Is there a gap in a qubit chain with the move 1101 ↔ 1110?

Each site of an infinite chain has the states |0⟩, |1⟩, and H = Σhᵢ, where hᵢ acts on 4 consecutive sites as P₁ + (1/2)P₂, with orthogonal projectors on
P₁: |1101⟩ − 3|1110⟩
P₂: the span of |0011⟩, |1010⟩
Bound Δ, the infimum of the positive spectrum over all finite defects and domain walls between zero-energy states.

All bounds are rounded outwards (lower ones down, upper ones up). The percentage width comes from the printed bounds, as does the percentage after “at least”, which is rounded down.

The moves conserve the count N(1). Up to period 3, the repeating patterns on which no term acts are 0, 1 and 001.

Upper bounds. H maps a finite defect in such patterns only to other shapes and positions of it, and any positive level among these is at least Δ (z is the Bloch phase per step, tried at ±1). A search of hundreds of defects for low levels gave these examples:
- …000 111 000… and …000 1101 000… form a closed class, which stays in place. On it 10H = [[14,−3], [−3,11]]. Here the lowest level is (25 − 3√5)/20 ≤ 0.9146.
- …111 0 111… only hops, in steps of 1. On it 10H = 10 − 3z − 3z⁻¹. At z = 1 this is 2/5.
- …000 101111 000…, …000 1011101 000… and …000 1011011 000… form a closed class, which stays in place. On it 10H = [[9,−3,0], [−3,15,−3], [0,−3,1]]. Here the lowest level is at most 0.03393, a root of 200x³ − 500x² + 282x − 9.
- …000 10110110 111… reaches more than 1000 shapes. Keeping 3, 10, 40, 200, 1000 of them, always adding the narrowest neighbour (widths up to 8, 10, 14, 25, 50), and minimizing ⟨H²⟩/⟨H⟩, which ignores zero modes, gives Δ ≤ 0.779, 0.0587, 0.0316904, 0.0316845, 0.0316845.

On 5 sites, h₁+h₂ splits the strings on which it acts into connected classes:
00011 (and 6 more with this spectrum): 1/2
01101 01110: [[1,−3], [−3,9]]/10, eigenvalues 0, 1
11010 11100: [[6,−3], [−3,9]]/10, characteristic polynomial 20x² − 30x + 9, eigenvalues (15 − 3√5)/20, (15 + 3√5)/20
11011 11101 11110: [[1,−3,0], [−3,10,−3], [0,−3,9]]/10, eigenvalues 0, 7/10, 13/10

On 7 sites, h₁+h₂+h₃+h₄ has these lowest classes:
0000011 (and 32 more with this spectrum): 1/2
0001101 0001110 (and 2 more with this spectrum): [[6,−3], [−3,14]]/10, eigenvalues 1/2, 3/2
0011011 0011101 0011110: [[6,−3,0], [−3,15,−3], [0,−3,14]]/10, eigenvalues 1/2, 6/5, 9/5
0110100 0111000 (and 4 more with this spectrum): [[6,−3], [−3,9]]/10, characteristic polynomial 20x² − 30x + 9, eigenvalues (15 − 3√5)/20, (15 + 3√5)/20
0110110 0111010 0111100 (and 1 more with this spectrum): [[1,−3,0], [−3,15,−3], [0,−3,9]]/10, characteristic polynomial 200x³ − 500x² + 282x − 9, eigenvalues 0.0339, 0.793, 1.67
1101101 1101110 1110101 1110110 1111001 1111010 1111100: [[2,−3,−3,0,0,0,0], [−3,10,0,−3,0,0,0], [−3,0,15,0,−3,0,0], [0,−3,0,10,0,−3,0], [0,0,−3,0,9,0,0], [0,0,0,−3,0,15,−3], [0,0,0,0,0,−3,9]]/10, eigenvalues 0.0306, 0.643, 0.786, 0.839, …
1101111 1110111 1111011 1111101 1111110: [[1,−3,0,0,0], [−3,10,−3,0,0], [0,−3,10,−3,0], [0,0,−3,10,−3], [0,0,0,−3,9]]/10, characteristic polynomial x(100x² − 170x + 61)(100x² − 230x + 121), eigenvalues 0, (17 − 3√5)/20, (23 − 3√5)/20, (17 + 3√5)/20, (23 + 3√5)/20

Lower bounds. Let εₘ be the least nonzero level of m consecutive terms with open ends. Terms more than 3 apart commute, so their products are ≥ 0, and ‖h‖ ≤ 1. Squaring the block and adding its translates, as Knabe did, then gives Δ ≥ (mεₘ − 3²)/(m − 3), which no length below makes positive. More flexibly, a semidefinite program makes Σᵢⱼhᵢhⱼ/(m − |i − j|) − γΣhᵢ/m + Y⊗1 − 1⊗Y ≥ 0 on the block, where Y acts on the excited states of m − 1 terms, within each class of strings that they connect. Over all translates Y cancels and only distant products are missing, so H² ≥ γH and Δ ≥ γ.
m | largest matrix | εₘ ≥ | in the class of | unknowns in Y | γ | seconds
4 | 7 | 0.0306 | 1101101 | 45 | fails (≈ −0.067) | 0.07
5 | 12 | 0.0306 | 01101101 | 133 | fails (≈ −0.064) | 0.1
6 | 18 | 0.0306 | 101101101 | 367 | 0.0316844 | 2
7 | 30 | 0.0306 | 0101101101 | – | not run | 0.1
8 | 55 | 0.0306 | 00101101101 | – | not run | 0.3
9 | 88 | 0.0306 | 000101101101 | – | not run | 0.5

What mattered at m = 6. Each version of that inequality is limited by a worst block state (uncertified), whose products at distance 0, 1, … add up to about the best γ, in units of its energy. With Y = 0 it has 39, 2, 55, 2, 2, ≈0% of its energy on successive terms, whereas Y forces equal shares.
version | % of its energy in the leading parts of h | products by distance | γ
Y = 0 | P₂: 58, P₁: 42 | 0.711, −0.008, −0.935, −0.087, ≈0, ≈0 | none
no products beyond distance 3 | P₂: 63, P₁: 37 | 0.6849, 0.0001, −0.6048, −0.0517 | 0.0285
full | P₂: 64, P₁: 36 | 0.6807, −0.0013, −0.6124, −0.0353, ≈0, ≈0 | 0.0316844

So 0.0316844 ≤ Δ ≤ 0.0316845, a width of under 0.001% of the upper bound. The level ε₉ ≤ 0.0307, with ≈0, ≈0, ≈0, ≈0, ≈0, 32, <1, 67, 1% of its energy on successive terms (averaged over its degenerate states), lies at least 3.1% below Δ: the ends put it inside the bulk gap.